Lowest energy at 5 flux quanta per cell in a hexagonal lattice with plane group p3

A spinless charge in the infinite plane has H = (−i∇ − A)² + V, with

V = 0.1 C₁ − 0.1 C₂ + 0.05 C₃
C₁ = cos x + cos y + cos(x − y)
C₂ = sin x − sin y − sin(x − y)
C₃ = cos(3x − y) + cos(2x − 3y) + cos(x + 2y)

The coordinates are the phases bᵢ·r of the cell's reciprocal basis, so ∇² = ∂x² + ∂x∂y + ∂y², with energies in units of ħ²b₁²/2m. Reciprocal vectors G = (h, j) have integer entries, and |G|² = h² + hj + j². Lengths are in units of 1/b₁. The field B = curl A is uniform, and B times the cell's area is 2π × 5. Bound the bottom E₀ of the spectrum.

Bounds are rounded outwards (lower ones down, upper ones up) unless marked ≈, and the factors exp(−X/2) and √(1 − exp(−X)) below are rounded up. Percentages come from the printed numbers.

The cell's area is 4π²/√0.75, so B ≈ 0.689161, and without V the Landau levels are (2n + 1)B. Term by term V ≥ −(0.1×3 + 0.1×3 + 0.05×3) = −0.75, and subdividing the cell proves V ≥ v = −0.485. Hence E₀ ≥ B + v ≥ 0.204. By the diamagnetic inequality, E₀ is also at least its value with no field, which plane waves put above −0.034. To mix the two, let K = (−i∇ − A)² ≥ B and write H = 0.8K + (0.2K + V). The bracket is at least the bottom of −0.2∇² + V, which plane waves put above −0.162. So E₀ ≥ 0.8B − 0.162 ≥ 0.389, better than either.

Let P project on the lowest Landau level. It turns a wave exp(iG·r) into exp(−X/2) times a unitary, with X = |G|²/2B. These are the waves of V and V²:

wave | G² | sum of coefficients' sizes ≤ | X | exp(−X/2) ≤
C₁ | 1 | 3 | 0.726 | 0.696
C₂ | 1 | 3 | 0.726 | 0.696
C₃ | 7 | 3 | 5.08 | 0.079
C₄ = cos(2x − y) + cos(x − 2y) + cos(x + y) | 3 | 3 | 2.18 | 0.337
C₅ = sin(2x − y) − sin(x − 2y) − sin(x + y) | 3 | 3 | 2.18 | 0.337
C₆ = cos 2x + cos 2y + cos(2x − 2y) | 4 | 3 | 2.90 | 0.235
C₇ = sin 2x − sin 2y − sin(2x − 2y) | 4 | 3 | 2.90 | 0.235
C₈ = cos(3x − 2y) + cos(2x + y) + cos(x − 3y) | 7 | 3 | 5.08 | 0.079
C₉ = sin(3x − 2y) − sin(2x + y) − sin(x − 3y) | 7 | 3 | 5.08 | 0.079
C₁₀ = cos 3x + cos 3y + cos(3x − 3y) | 9 | 3 | 6.53 | 0.039
C₁₁ = sin 3x − sin 3y − sin(3x − 3y) | 9 | 3 | 6.53 | 0.039
C₁₂ = cos(4x − 2y) + cos(2x − 4y) + cos(2x + 2y) | 12 | 3 | 8.71 | 0.013
C₁₃ = sin(4x − 2y) − sin(2x − 4y) − sin(2x + 2y) | 12 | 3 | 8.71 | 0.013
C₁₄ = cos(4x − y) + cos(3x − 4y) + cos(x + 3y) | 13 | 3 | 9.43 | 0.009
C₁₅ = sin(4x − y) − sin(3x − 4y) − sin(x + 3y) | 13 | 3 | 9.43 | 0.009
C₁₆ = cos(5x − 4y) + cos(4x + y) + cos(x − 5y) | 21 | 3 | 15.2 | 0.001
C₁₇ = cos(6x − 2y) + cos(4x − 6y) + cos(2x + 4y) | 28 | 3 | 20.3 | 0.001

So ‖PVP‖ ≤ 0.3×0.696 + 0.3×0.696 + 0.15×0.079 = 0.42945. Each wave leaks out of the level with amplitude √(1 − exp(−X)), so the squared coupling to higher levels is at most (0.3×0.719 + 0.3×0.719 + 0.15×0.997)² ≤ 0.338. It's also at most ‖PV²P‖, and
V² = 0.03375 + 0.02 C₂ + 0.0025 C₃ + 0.025 C₄ + 0.005 C₅ + 0.005 C₆ − 0.015 C₇ + 0.005 C₈ − 0.005 C₉ + 0.005 C₁₀ + 0.005 C₁₁ + 0.005 C₁₂ + 0.005 C₁₃ + 0.005 C₁₄ − 0.005 C₁₅ + 0.0025 C₁₆ + 0.00125 C₁₇
makes that at most 0.03375 + 0.06×0.696 + 0.0075×0.079 + 0.075×0.337 + 0.015×0.337 + 0.015×0.235 + 0.045×0.235 + 0.015×0.079 + 0.015×0.079 + 0.015×0.039 + 0.015×0.039 + 0.015×0.013 + 0.015×0.013 + 0.015×0.009 + 0.015×0.009 + 0.0075×0.001 + 0.00375×0.001 ≤ 0.125. The two blocks of H are at least B − 0.42945 ≥ 0.2597 and 3B + v ≥ 1.5824. The 2×2 matrix with that diagonal and squared coupling 0.125 gives E₀ ≥ 0.171, which is no improvement. From above, the level's Gaussian state damps each wave by exp(−X). Centred at (2/3, 4/3)π, where C₁ ≈ −1.50, C₂ ≈ 2.60 and C₃ ≈ −1.50, it gives E₀ ≤ 0.491.

The unitaries for (1, 0) and (0, 1) commute up to exp(±2πi × 1/5), so they reduce to 5×5 clock and shift matrices, times phases exp(iθ₁) and exp(iθ₂). Now let P keep N levels. At each θ, Ritz's method gives an upper bound. Any E < (2N + 1)B + v is a lower one if no eigenvalue falls below it on subtracting [PV²P − (PVP)²]/[(2N + 1)B + v − E] (Schur). The best state's energy is stationary in θ, so a grid of half-spacing δ misses it by at most ½Σ|V(G)|(|h| + |j|)²δ² ≈ 1.67δ², an allowance that the lower bounds include.

N | (2N + 1)B + v | E₀ ≥ | E₀ ≤ | width/(B − E₀) | allowance for θ | time
1 | 1.58 | 0.462 | 0.490 | 13% | 0.00023 | 2.3 s
2 | 2.96 | 0.4714 | 0.4757 | 2.0% | 0.00023 | 2.8 s
4 | 5.72 | 0.47270 | 0.47351 | 0.38% | 0.00023 | 2.6 s
8 | 11.23 | 0.47289 | 0.47316 | 0.13% | 0.00023 | 5.1 s

So 0.47289 ≤ E₀ ≤ 0.47316, and the lattice lowers the energy by between 0.21600 and 0.21628. The table's percentages take B − E₀ as 0.21600. The lowest level's upper bound alone finds 92% of the proved 0.21600. At other fields:

flux quanta | B | E₀ | B − E₀
0 | 0 | [−0.034, −0.033] | [0.033, 0.034]
3 | 0.4135 | [0.254, 0.256] | [0.157, 0.160]
5 | 0.689161 | [0.47289, 0.47316] | [0.21600, 0.21628]
10 | 1.3783 | [1.079, 1.080] | [0.298, 0.300]